Grand potential of free fermions on a three-dimensional net with coordination 3, 4 and 5 at T = 1

The infinite net has sites A, B and C in each cell (r₁,r₂,r₃). The bonds are A–A(1,0,0), A–B, A–C, A–C(0,0,−1), B–C, B–C(0,−1,0) and their translates, where a bare letter means cell 0. Spinless fermions hop with the one-particle matrix h, whose elements are −1 on every bond, with site energies −1 measured from the chemical potential. With Boltzmann's constant 1, bound W = −1/2 − T ln 2 − Ω, where Ω is the grand potential per site.

Bounds are rounded outwards (lower ones down, upper ones up), and the gaps between them come from the printed numbers. The factor by which the site weights grow is rounded up to a multiple of 1/2.

Over h's eigenvalues ε, Ω = ⟨ε⟩/2 − T⟨ln 2cosh(ε/2T)⟩. So W is the mean of g(x) = ln cosh((1/2)√x) over the spectrum of x = h². As a sum of T ln(1 + x/ν²) over Matsubara frequencies ν, g has derivatives of alternating sign. The absolute entries of h map the site weights (5, 3, 4) to (26, 16, 20), at most 11/2 times as much, so x ≤ 121/4.

Summing the squares in a row of hᵏ gives the diagonal of h²ᵏ.
At A, h²: 6×1² = 6; h⁴: 6² + 2×3² + 3×2² + 14×1² = 80; h⁶: 18² + 14² + 13² + 2×12² + 11² + 9×4² + 5×3² + 4×2² + 27×1² = 1330; h⁸: 80² + 53² + 49² + 2×44² + 40² + 2×24² + 2×23² + 2×21² + 3×20² + 4×19² + 16² + 4×10² + 2×7² + 8×6² + 11×5² + 6×4² + 4×3² + 15×2² + 37×1² = 24364.
At B, h²: 4×1² = 4; h⁴: 4² + 2×3² + 2² + 8×1² = 46; h⁶: 13² + 2×12² + 9² + 7×4² + 3² + 25×1² = 684; h⁸: 49² + 46² + 45² + 32² + 2×21² + 3×20² + 2×18² + 16² + 4×7² + 10×6² + 9×5² + 2×4² + 2×3² + 3×2² + 47×1² = 11442.
At C, h²: 5×1² = 5; h⁴: 5² + 2×3² + 2×2² + 10×1² = 61; h⁶: 15² + 14² + 12² + 11² + 9² + 8×4² + 2×3² + 2×2² + 26×1² = 947; h⁸: 61² + 53² + 45² + 40² + 32² + 2×23² + 2×21² + 2×20² + 4×19² + 2×10² + 2×7² + 10×6² + 12×5² + 2×4² + 2×3² + 10×2² + 42×1² = 16453.

For k = 0, 1, …, the moments mₖ = ⟨xᵏ⟩ begin 1, 5, 187/3, 987, 52259/3, 989905/3, 19759201/3, 410696399/3. The means of (121/4 − x)xᵏ begin 101/4, 1067/12, 10783/12, 149245/12, 2363719/12, 13580567/4.

A Gauss, Radau or Lobatto rule replaces the spectrum by a few weighted nodes with the same moments up to order K, fixing none, one or both ends of x's range as nodes. The others are the roots of a polynomial that is orthogonal under the weight which vanishes at those ends. The rule integrates a Hermite interpolant of g, whose remainder has one sign, so rules with a node at 0 give lower bounds and the others upper bounds.
K = 1: Lobatto gives (101/121) g(0) + (20/121) g(121/4), so W ≥ 0.340.
   Gauss gives g(5), so W ≤ 0.527.
K = 2: Radau gives (112/187) g(0) + (75/187) g(187/15), so W ≥ 0.441.
   Radau gives 0.9447 g(1067/303) + 0.05532 g(121/4) ≈ 0.3662 + 0.1140, so W ≤ 0.481.
K = 3: Lobatto gives 0.54385 g(0) + 0.43678 g(10.106) + 0.019371 g(121/4) ≈ 0 + 0.4093 + 0.0399, so W ≥ 0.4492.
   Gauss, from the roots of 168x² − 3039x + 4723, gives 0.775990 g(1.71713) + 0.2240 g(16.37) ≈ 0.1559 + 0.3018, so W ≤ 0.4577.
K = 4: Radau, from the roots of 4723x² − 115089x + 502456, gives 0.4407 g(0) + 0.41959 g(5.6984) + 0.13975 g(18.669) ≈ 0 + 0.24686 + 0.20689, so W ≥ 0.4537.
   Radau, from the roots of 1064380x² − 16857887x + 21485663, gives 0.73266131 g(1.3978967) + 0.260042 g(14.4403) + 0.007297 g(121/4) ≈ 0.12119 + 0.31959 + 0.01504, so W ≤ 0.4559.
K = 5: Lobatto, from the roots of x² − 21.24159x + 74.79201, gives 0.3971 g(0) + 0.419136 g(4.45563) + 0.1802837 g(16.78596) + 0.0035125 g(121/4) ≈ 0 + 0.199766 + 0.247326 + 0.007239, so W ≥ 0.45433.
   Gauss, from the roots of 332117x³ − 10736871x² + 83158844x − 74328740, gives 0.66280 g(1.0252) + 0.261258 g(10.4866) + 0.075937 g(20.817) ≈ 0.08154 + 0.25198 + 0.12139, so W ≤ 0.45491.

Gaps are relative to the last row's midpoint, W ≈ 0.455, and K = 9 is skipped.
K | W ≥ | W ≤ | gap/W
6 | 0.45464 | 0.45479 | 0.033%
7 | 0.454677 | 0.454720 | 0.0095%
8 | 0.454697 | 0.454710 | 0.0029%
10 | 0.45470241 | 0.45470339 | 0.00022%
11 | 0.45470264 | 0.45470293 | 6.4×10⁻⁵%
These rules and 14 exact moments took 0.3 s. The high-temperature series begins 5/8 − 187/576 + 329/960 − 888403/1935360 ≈ 0.1840, with growing terms from the second on. At K = 8, knowing only x ≤ 121/2 gives W ≤ 0.454715, and having no ceiling W ≤ 0.454720, which multiply the gap by 1.4 and 1.8.

Now reverse the hopping's sign on the bond B–C and its translates.
At A, h²: 6×1² = 6; h⁴: 6² + 3×2² + 16×1² = 64; h⁶: 14² + 2×12² + 11² + 8² + 7² + 5×3² + 13×2² + 27×1² = 842.
At B, h²: 4×1² = 4; h⁴: 4² + 2² + 10×1² = 30; h⁶: 9² + 8² + 7² + 6² + 3² + 7×2² + 25×1² = 292.
At C, h²: 5×1² = 5; h⁴: 5² + 2×2² + 12×1² = 45; h⁶: 2×11² + 9² + 8² + 6² + 2×3² + 10×2² + 26×1² = 507.
The moments become 1, 5, 139/3, 547, 22019/3, 320185/3, …, first differing at m₂. With the same K for both models, it takes K = 3 to prove that this lowers Ω, by W ≥ 0.4775 against the old bound, W ≤ 0.4577.